The order of the levels of a Coulomb, logarithmic and linear potential for bottomonium

In the continuum in three dimensions, H = −0.2∇² + V(r), in GeV and GeV⁻¹, for two quarks of mass 5, with V(r) = −0.25/r + 0.2 ln r + 0.1r. A level's label starts with its number of radial nodes plus one. In what order do the lowest levels come, and how short a proof does each step have?

Bounds are rounded outwards (lower ones down, upper ones up), and each staircase's heights away from the curve that it bounds, sometimes with an extra margin. Gaps between levels come from the printed numbers.

At a fixed energy ε, w = √r times the radial function obeys w″ = Qw in the variable ln r, with Q = (ℓ + ½)² + 5r²(V − ε). By Sturm's theorem its zeros count the sector's levels below ε, and raising Q can only remove zeros. So a staircase above Q can prove that one level is below ε, and a staircase below Q that the next is above. The table lists consecutive levels from a validated integration, with the running number of states, not counting spin. It then gives the uncertified kinetic energy, the gap to the next level, between the middles of their intervals and relative to the lower one's kinetic energy, a separating ε, and the fewest steps found for the two staircases, with at most 60 each and round radii.

level | E between | states | ⟨T⟩ | gap | ε | steps
1s | 0.1119 and 0.1120 | 1 | 0.310 | 113% | 0.36 | 5 + 3
1p | 0.4610 and 0.4611 | 4 | 0.274 | 37% | 0.51 | 11 + 17
2s | 0.5636 and 0.5637 | 5 | 0.307 | 34% | 0.62 | 19 + 5
1d | 0.6677 and 0.6678 | 10 | 0.290 | 31% | 0.71 | 10 + 13
2p | 0.7589 and 0.7590 | 13 | 0.317 | 22% | 0.81 | 16 + 13
1f | 0.8281 and 0.8282 | 20 | 0.313 | 4.7% | – | none found
3s | 0.8428 and 0.8429 | 21 | 0.346 | 19% | 0.88 | 38 + 18
2d | 0.9101 and 0.9102 | 26 | 0.338 | 16% | 0.94 | 23 + 8
1g | 0.9646 and 0.9647 | 35 | 0.339 | – | – | –

Two of these pairs of staircases are written out below. On a step of height ±k², let a be k times its length in ln r. Then y = w′/w becomes k(y + k tanh a)/(k + y tanh a) for +k², and k(y − k tan a)/(k + y tan a) for −k². A finite first step starts w at y = k, and the last step adds a zero if it's entered with y < −k. A wall is an infinitely high step, which starts w at zero or ends the count. Each row gives the radius where a step ends, its height (proved in interval arithmetic), a, the new y and the zeros so far. The proof itself uses unrounded a and y.

For 2s < 0.62, Q = 0.05(5 − 25r − 62r² + 10r³) + r² ln r, and a staircase above Q must give at least two zeros:
r | height | a | y | zeros
0.097 | 0.26 | – | 0.5099 | 0
0.185 | 0.08 | 0.1826 | 0.4232 | 0
0.275 | −0.14 | 0.1483 | 0.3142 | 0
0.36 | −0.41 | 0.1725 | 0.1867 | 0
0.45 | −0.71 | 0.1880 | 0.02530 | 0
0.55 | −1.05 | 0.2056 | −0.1875 | 0
0.66 | −1.47 | 0.2211 | −0.4765 | 0
0.79 | −1.96 | 0.2517 | −0.9167 | 0
0.95 | −2.57 | 0.2957 | −1.701 | 0
1.7 | −3.35 | 1.065 | 7.377 | 1
2.05 | −6.84 | 0.4896 | 2.390 | 1
3 | −8.01 | 1.078 | −1.118 | 1
3.3 | −6.66 | 0.2460 | −1.982 | 1
3.6 | −4.49 | 0.1844 | −2.879 | 1
4 | −0.16 | 0.04214 | −4.159 | 1
4.5 | 7.88 | 0.3306 | −6.188 | 1
5.1 | 21.95 | 0.5864 | −12.25 | 1
6.7 | 88.49 | 2.567 | 10.29 | 2
∞ | wall | – | – | 2

For 1d > 0.62, Q = 6.25 − 1.25r − 3.1r² + 0.5r³ + r² ln r, and a staircase below Q must give no zeros:
r | height | a | y | zeros
1.2 | 1.41 | – | 1.187 | 0
1.7 | −0.85 | 0.3211 | 0.6166 | 0
3.7 | −2.72 | 1.283 | −2.188 | 0
4.6 | 2.42 | 0.3387 | −3.105 | 0
∞ | 15.86 | – | k ≈ 3.982 | 0

For 1d < 0.71, Q = 6.25 − 1.25r − 3.55r² + 0.5r³ + r² ln r, and a staircase above Q must give at least one zero:
r | height | a | y | zeros
1.05 | 6.26 | – | 2.502 | 0
1.45 | 1.66 | 0.4159 | 1.706 | 0
1.75 | −0.72 | 0.1596 | 1.186 | 0
2.05 | −2.41 | 0.2456 | 0.6684 | 0
2.4 | −3.9 | 0.3113 | 0.02978 | 0
3.4 | −5.23 | 0.7965 | −2.278 | 0
3.9 | −2.26 | 0.2063 | −3.797 | 0
4.6 | 6.35 | 0.4160 | −6.892 | 0
5.8 | 36.27 | 1.396 | 127.9 | 1
∞ | wall | – | – | 1

For 2p > 0.71, Q = 0.05(45 − 25r − 71r² + 10r³) + r² ln r, and a staircase below Q must give at most one zero:
r | height | a | y | zeros
0.39 | 1.1 | – | 1.049 | 0
0.58 | 0.2 | 0.1775 | 0.7985 | 0
0.76 | −0.7 | 0.2261 | 0.4969 | 0
0.92 | −1.6 | 0.2417 | 0.1687 | 0
1.1 | −2.7 | 0.2936 | −0.3182 | 0
1.3 | −3.9 | 0.3299 | −1.053 | 0
1.5 | −5.1 | 0.3232 | −2.143 | 0
1.8 | −6.7 | 0.4719 | −6.001 | 0
3.8 | −10.1 | 2.375 | −1.042 | 1
4.3 | −7.1 | 0.3294 | −2.254 | 1
4.8 | −2.1 | 0.1594 | −3.316 | 1
5.5 | 5.8 | 0.3278 | −4.528 | 1
∞ | 22.7 | – | k ≈ 4.764 | 1